Ground-state bootstrap of a loop of three Josephson junctions

Superconducting islands 1 and 2 and the ground, 0, are joined by the junctions 1–0 (area 2), 1–2 (flux phase π/2) and 2–0. A junction of the default area, 1, has capacitance C and Josephson energy 3, in units of e²/2C. H = 4nᵀc⁻¹n + V, where c is the capacitance matrix in units of C, nⱼ = −i ∂/∂φⱼ counts Cooper pairs, with no cut-off, and
  V = −6 cos φ₁ − 3 cos φ₂ + 3 sin(φ₁ − φ₂).
Bound the ground energy E₀ on both sides.

Bounds, including derived ones, are rounded outwards (lower ones down, upper ones up). Gaps and growth factors come from the printed numbers.

Here c = [3, −1; −1, 2], so the charging energy is 1.6n₁² + 1.6n₁n₂ + 2.4n₂². For an angle θ, write i[H, θ] = 2κm with [θ, m] = i, and V′ = i[m, V]. The stationarity of m sin tθ is the recursion 2κt⟨m cos tθ m⟩ = ⟨V′ sin tθ⟩ − ½κt³⟨cos tθ⟩. For instance, at t = 1:
  θ = φ₁: κ = 1.6, m = n₁ + 0.5n₂, V′ = 6 sin φ₁ + 1.5 sin φ₂ + 1.5 cos(φ₁ − φ₂)
    ⟨m cos θ m⟩ = (60 − 16⟨cos φ₁⟩ + 15⟨sin φ₂⟩ − 60⟨cos 2φ₁⟩ − 15⟨cos(φ₁ + φ₂)⟩ + 15⟨cos(φ₁ − φ₂)⟩ + 15⟨sin(2φ₁ − φ₂)⟩)/64
  θ = φ₁ − φ₂: κ = 2.4, m = (n₁ − 2n₂)/3, V′ = 2 sin φ₁ − 2 sin φ₂ + 3 cos(φ₁ − φ₂)
    ⟨m cos θ m⟩ = (10⟨cos φ₁⟩ + 10⟨cos φ₂⟩ − 12⟨cos(φ₁ − φ₂)⟩ − 10⟨cos(2φ₁ − φ₂)⟩ − 10⟨cos(φ₁ − 2φ₂)⟩ + 15⟨sin(2φ₁ − 2φ₂)⟩)/48
  θ = φ₂: κ = 2.4, m = (n₁ + 3n₂)/3, V′ = 2 sin φ₁ + 3 sin φ₂ − 2 cos(φ₁ − φ₂)
    ⟨m cos θ m⟩ = (15 − 10⟨sin φ₁⟩ − 12⟨cos φ₂⟩ − 10⟨cos(φ₁ + φ₂)⟩ + 10⟨cos(φ₁ − φ₂)⟩ − 15⟨cos 2φ₂⟩ + 10⟨sin(φ₁ − 2φ₂)⟩)/48

For a real periodic F, H is the local energy ε = (H exp F)/exp F plus a positive form in the operators ∂ⱼ − ∂ⱼF. Take
  F = 1.2 cos φ₁ + 0.5 cos φ₂ − 0.5 sin(φ₁ − φ₂)
  ∂₁F = −1.2 sin φ₁ − 0.5 cos(φ₁ − φ₂)
  ∂₂F = −0.5 sin φ₂ + 0.5 cos(φ₁ − φ₂)
  ε = −1.752 − 4.08 cos φ₁ + 0.4 sin φ₁ − 1.8 cos φ₂ − 0.48 sin φ₂ + 1.152 cos 2φ₁ + 0.48 cos(φ₁ + φ₂) − 0.48 cos(φ₁ − φ₂) + 1.8 sin(φ₁ − φ₂) + 0.3 cos 2φ₂ − 0.48 sin(2φ₁ − φ₂) − 0.4 sin(φ₁ − 2φ₂) − 0.3 cos(2φ₁ − 2φ₂)
A sum of squares proves ε ≥ −7.06, so E₀ ≥ −7.06. With more harmonics,
  F = 1.46 cos φ₁ + 0.53 cos φ₂ + 0.04 sin φ₂ − 0.09 cos 2φ₁ + 0.01 cos(φ₁ + φ₂) + 0.06 cos(φ₁ − φ₂) − 0.55 sin(φ₁ − φ₂)
  ε = −2.4378 − 3.34656 cos φ₁ + 0.46384 sin φ₁ − 1.83312 cos φ₂ − 0.5464 sin φ₂ + 1.1288 cos 2φ₁ + 0.0044 sin 2φ₁ + 0.68368 cos(φ₁ + φ₂) + 0.12592 sin(φ₁ + φ₂) − 0.47072 cos(φ₁ − φ₂) + 1.72672 sin(φ₁ − φ₂) + 0.33564 cos 2φ₂ + 0.05528 sin 2φ₂ − 0.42048 cos 3φ₁ − 0.04128 cos(2φ₁ + φ₂) − 0.00576 sin(2φ₁ + φ₂) + 0.1464 cos(2φ₁ − φ₂) − 0.64816 sin(2φ₁ − φ₂) + 0.01696 cos(φ₁ + 2φ₂) + 0.00128 sin(φ₁ + 2φ₂) + 0.01568 cos(φ₁ − 2φ₂) − 0.47024 sin(φ₁ − 2φ₂) + 0.02592 cos 4φ₁ − 0.00432 cos(3φ₁ + φ₂) − 0.00864 cos(3φ₁ − φ₂) + 0.0792 sin(3φ₁ − φ₂) + 0.00028 cos(2φ₁ + 2φ₂) − 0.35868 cos(2φ₁ − 2φ₂) − 0.0792 sin(2φ₁ − 2φ₂)
Now ε ≥ −6.78, so E₀ ≥ −6.78.

At level L, an operator O combines products of up to L of V's exponentials, and of up to L − 1 with one nⱼ. Every state has ⟨O†O⟩ ≥ 0, and the ground state is stationary and has ⟨O†[H, O]⟩ ≥ 0 too. The least and greatest ⟨H⟩ that they allow bound E₀, by exactly checked semidefinite duals. The gap is from the lower bound to the best trial energy, relative to the zero-point energy, E₀ − min V ≈ 4.26.

L | operators | lower, from ⟨O†O⟩ alone | lower | upper | gap | seconds
1 | 9 | −6.70 | −6.62 | none | 0.075 | 0.06
2 | 33 | −6.325 | −6.3051 | −5.48 | 0.0011 | 0.9

Trial states give E₀ ≤ −5.98 (a product state) and E₀ ≤ −6.3004 (all |nⱼ| ≤ 15). With constraints left out at level 2:

restriction | lower | distance from the best trial energy grows by
no exponential multiplies an nⱼ | −6.370 | ×15
only multiples of one term's angle | −6.3083 | ×1.7
⟨O†[H, O]⟩ ≥ 0 only at level 1, stationarity kept | −6.323 | ×4.8
no product of two exponentials | −6.336 | ×7.6
no new operator uses φ₁ − φ₂ | −6.315 | ×3.1

The constraints bound other means too. The last two columns are uncertified.

mean of | certified at level 2, with ⟨H⟩ ≤ the trial energy | an optimum of ⟨O†O⟩ ≥ 0 at level 1 | product state
cos φ₁ | [0.7963, 0.7988] | 0.80 | 0.81
sin(φ₁ − φ₂) | [−0.5831, −0.5750] | −0.58 | −0.45
cos φ₂ | [0.5750, 0.5831] | 0.58 | 0.61
n₁² | [0.768, 0.780] | 0.65 | 0.70
n₁n₂ | [−0.233, −0.220] | −0.18 | 0 within 10⁻⁴
cos(φ₁ − φ₂) | [0.4309, 0.4378] | 0.44 | 0.41
n₂² | [0.442, 0.465] | 0.35 | 0.39

With a flux phase of 0 on junction 1–2 instead, level 2 and a trial state put E₀ in [−7.3842, −7.3778], lower by at least 1.07. With a flux phase of π on junction 1–2 instead, level 2 and a trial state put E₀ in [−4.2144, −4.2101], higher by at least 2.08. The harmonic approximation min V + ½Σω, with min V ≈ −10.561 and ω ≈ 4.40, 4.71, gives −6.006, which is provably too high.